Charge transfer with three strictly correlated electrons on 5 sites of a square lattice

A finite lattice model has three electrons, at most one per site. The sites are A (0,0), B (0,2), C (4,0), D (5,0), E (6,0). The Coulomb pair energy 60/r is rounded to w = 60, 30, 15, 13, 12, 11, 10, 9 at squared distances r² = 1, 4, 16, 20, 25, 29, 36, 40. For 0 ≤ x ≤ 0.7 the mean occupations are ρ = A 1 − x, B 0.9, C 0.5, D 0.3 + x, E 0.3. A plan is a mixture of configurations (lists of occupied sites) with these means, and V(x) is the least mean repulsion of any plan.

The pair energies are
   B  C  D  E
A 30 15 12 10
B    13 11  9
C       60 30
D          60

Lower bounds. For a potential u on the sites, let c be the least of repulsion minus summed u over the 10 configurations. Averaging over a plan gives V(x) ≥ c + Σ u_i ρ_i(x), a line of slope u_D − u_A. Each u below is optimal at the stated x, and a configuration that attains c is in brackets.
1. At x = 0, u = (6, 3, 9, 4, 0) has c = 58 − 18 = 40 (ABC) and Σuρ = 14.4 − 2x, so V ≥ 54.4 − 2x.
2. At x = 0.7, u = (2, 0, 33, 61, 29) has c = 53 − 63 = −10 (ABD) and Σuρ = 45.5 + 59x, so V ≥ 35.5 + 59x.
3. Lines 1 and 2 cross at x ≈ 0.31, where u = (6, 3, 37, 32, 0) has c = 58 − 46 = 12 (ABC) and Σuρ = 36.8 + 26x, so V ≥ 48.8 + 26x.
4. Lines 2 and 3 cross at x ≈ 0.40, where u = (3, 0, 34, 61, 29) has c = 53 − 64 = −11 (ABD) and Σuρ = 47 + 58x, so V ≥ 36 + 58x.

Upper bounds. At both ends, and wherever the highest line changes, a plan attains it:
x = 0: 0.4 ABC + 0.3 ABD + 0.2 ABE + 0.1 ACE costs 0.4·58 + 0.3·53 + 0.2·49 + 0.1·55 = 54.4.
Lines 1 and 3, x = 5.6/28 = 0.2: 0.5 ABD + 0.2 ABC + 0.2 BCE + 0.1 ACE costs 0.5·53 + 0.2·58 + 0.2·52 + 0.1·55 = 54.
Lines 3 and 4, x = 12.8/32 = 0.4: 0.5 ABD + 0.3 BCE + 0.1 ACD + 0.1 BCD costs 0.5·53 + 0.3·52 + 0.1·87 + 0.1·84 = 59.2.
Lines 4 and 2, x = 0.5: 0.4 ABD + 0.3 BCD + 0.2 BCE + 0.1 ADE costs 0.4·53 + 0.3·84 + 0.2·52 + 0.1·82 = 65.
x = 0.7: 0.5 BCD + 0.2 ABD + 0.2 BDE + 0.1 ADE costs 0.5·84 + 0.2·53 + 0.2·80 + 0.1·82 = 76.8.
Mixing neighbouring plans attains it in between, so V is exact throughout. Its greatest sag below its end-to-end chord is 8, and relative to that the largest gap was 38% with 2 lines and 1.2% with 3.

At a kink two potentials are optimal, so their difference stops a combination of counts n from fluctuating:
x | slope | in every optimal plan
0.2 | −2 → 26 | n(CD) = 1
0.4 | 26 → 58 | n(DE) = 1
0.5 | 58 → 59 | n(AC) = 1
For any bias b between 26 and 58, V(x) − bx is least at x = 0.4.